A sum of squares for a compass model in a field on a triangle with a tail

Each site has a spin ½ with Pauli matrices X, Y, Z, and a string is a product of these. Enclose the lowest eigenvalue E₀ of
  (a) H = X₁X₂ + Y₁Y₃ + Z₂Z₃ + X₃X₄ − X₁ − X₂ − 2X₃ − X₄
  (b) H = −2Y₁Y₂ − 2Z₁Z₃ + X₂X₃ − 2Y₃Y₄ − Z₁ − 2Z₂ − Z₃ − Z₄

Bounds are rounded outwards (lower ones down, upper ones up). Unless stated otherwise, percentages come from the rounded numbers as printed.

(a) Giving each term its own lowest eigenvalue, E₀ ≥ −9. The aim is to write the energy as a constant plus squares A†A, whose means cannot be negative. In A†A, two strings with real coefficients leave a cross term only if they commute, and a relative factor i reverses that. Take
  A₁ = 2 + Y₁Y₃ + Z₂Z₃ + X₃X₄ − 2X₃
    A₁² = 11 + 4Y₁Y₃ + 4Z₂Z₃ + 4X₃X₄ − 8X₃ − 4X₄
  A₂ = 1 + X₁X₂ − X₁ − X₂
    A₂² = 4 + 4X₁X₂ − 4X₁ − 4X₂
Let W = A₁² + A₂², and compare it with the energy term by term:
operator | coefficient in W | in 4H
X₁X₂ | 4 | 4
Y₁Y₃ | 4 | 4
Z₂Z₃ | 4 | 4
X₃X₄ | 4 | 4
X₁ | −4 | −4
X₂ | −4 | −4
X₃ | −8 | −8
X₄ | −4 | −4
1 | 11 + 4 = 15 | 0
So 4H = W − 15. As ⟨W⟩ ≥ 0, E₀ ≥ −15/4 = −3.75.

For an upper bound, take these blocks side by side (unnormalized, with Z = 1 on ↑):
  3|↑↑↑⟩ + 4|↑↑↓⟩ + 3|↑↓↑⟩ + |↑↓↓⟩ + 4|↓↑↓⟩ + |↓↓↓⟩ on sites 1, 2 and 3, with ⟨X₁⟩ = ⟨X₂⟩ = 17/26, ⟨X₃⟩ = 15/26, ⟨X₁X₂⟩ = 4/13, ⟨Y₁Y₃⟩ = ⟨Z₂Z₃⟩ = −15/26
  |↑⟩ + |↓⟩ on site 4, with ⟨X₄⟩ = 1
A term's mean is the product of its parts' means in the blocks. This gives ⟨H⟩ = 4/13 − 15/26 − 15/26 + 15/26 − 17/26 − 17/26 − 2·(15/26) − 1 = −97/26 ≤ −3.7307.

Hence −3.75 ≤ E₀ ≤ −3.7307, a gap of 0.52% of the trial energy's depth below the spectrum's mean (at 0). Numerically (uncertified) E₀ ≈ −3.7321, so the lower bound has 93% of the slack. Of the unrounded lower bound's slack in the ground state, in shares rounded to add up, the squares in turn hold 100%, 0%.

(b) Term by term, E₀ ≥ −12. Take
  A₁ = 8 − 4Y₁Y₂ + X₂X₃ − 2Z₁ − 5Z₂ − 2iY₃X₄ + iZ₁X₃Y₄
    A₁†A₁ = 115 − 64Y₁Y₂ + 16X₂X₃ − 32Z₁ − 80Z₂ + 8X₁Y₂X₃Y₄ − 4Z₁X₂X₃ + 4X₂Z₃X₄ + 20Z₁Z₂ − 4Z₁Z₃Z₄
  A₂ = 10 − 4Z₁Z₃ − 4Y₃Y₄ − 2Z₃ − 2Z₄ − iX₁Y₂Z₃ − iZ₁X₂Y₃ + iX₂Z₃Y₄
    A₂†A₂ = 143 − 80Z₁Z₃ − 80Y₃Y₄ − 40Z₃ − 40Z₄ + 16Z₁ + 16Z₁Z₃Z₄ − 8Y₁Y₂ + 16X₂X₃ − 8X₁Y₂X₃Y₄ + 8Z₃Z₄ + 4Z₁X₂X₃ − 4X₂Z₃X₄
  A₃ = 4Z₁Z₃ − 3Z₄ + 2iX₁Y₂Z₃ + 2iZ₁X₂Y₃
    A₃†A₃ = 33 − 24Z₁Z₃Z₄ − 16Y₁Y₂ + 16X₂X₃
Let W = 2A₁†A₁ + 2A₂†A₂ + A₃†A₃:
operator | in W | in 80H
Y₁Y₂ | 2·(−64) + 2·(−8) − 16 = −160 | −160
Z₁Z₃ | 2·(−80) = −160 | −160
X₂X₃ | 2·16 + 2·16 + 16 = 80 | 80
Y₃Y₄ | 2·(−80) = −160 | −160
Z₁ | 2·(−32) + 2·16 = −32 | −80
Z₂ | 2·(−80) = −160 | −160
Z₃ | 2·(−40) = −80 | −80
Z₄ | 2·(−40) = −80 | −80
X₁Y₂X₃Y₄ | 2·8 + 2·(−8) = 0 | 0
Z₁X₂X₃ | 2·(−4) + 2·4 = 0 | 0
X₂Z₃X₄ | 2·4 + 2·(−4) = 0 | 0
Z₁Z₂ | 2·20 = 40 | 0
Z₁Z₃Z₄ | 2·(−4) + 2·16 − 24 = 0 | 0
Z₃Z₄ | 2·8 = 16 | 0
1 | 2·115 + 2·143 + 33 = 549 | 0
So 80H = W − 549 − 48Z₁ − 40Z₁Z₂ − 16Z₃Z₄. As ⟨W⟩ ≥ 0 and no string's mean exceeds 1 in size, E₀ ≥ (−549 − 48 − 40 − 16)/80 = −8.1625.

For an upper bound, start from the state with Z₁ = Z₂ = Z₃ = Z₄ = 1. With c = cos θ and s = sin θ, U = exp(iθG/2) has U†PU = cP + i·sPG if P anticommutes with G. Apply U in turn for
  G = Y₃X₄, c₁ = 15/17, s₁ = 8/17
  G = X₁Y₂, c₂ = 12/13, s₂ = 5/13
  G = Y₂X₃, c₃ = 40/41, s₃ = 9/41
Only products of the fixed strings have nonzero means in the starting state, so ⟨Y₁Y₂⟩ = s₂ = 5/13, ⟨Z₁Z₃⟩ = c₁c₂c₃ = 7200/9061, ⟨X₂X₃⟩ = −c₂s₃ = −108/533, ⟨Y₃Y₄⟩ = s₁c₃ = 320/697, ⟨Z₁⟩ = c₂ = 12/13, ⟨Z₂⟩ = c₂c₃ = 480/533, ⟨Z₃⟩ = c₁c₃ = 600/697, ⟨Z₄⟩ = c₁ = 15/17. This gives ⟨H⟩ = −2·(5/13) − 2·(7200/9061) − 108/533 − 2·(320/697) − 12/13 − 2·(480/533) − 600/697 − 15/17 ≤ −7.9466.

Hence −8.1625 ≤ E₀ ≤ −7.9466, a gap of 2.7% of the trial energy's depth below the spectrum's mean (at 0). Numerically E₀ ≈ −7.9676, so the lower bound has 90% of the slack. The squares hold 25%, 29%, 16%, and the leftover terms 30%.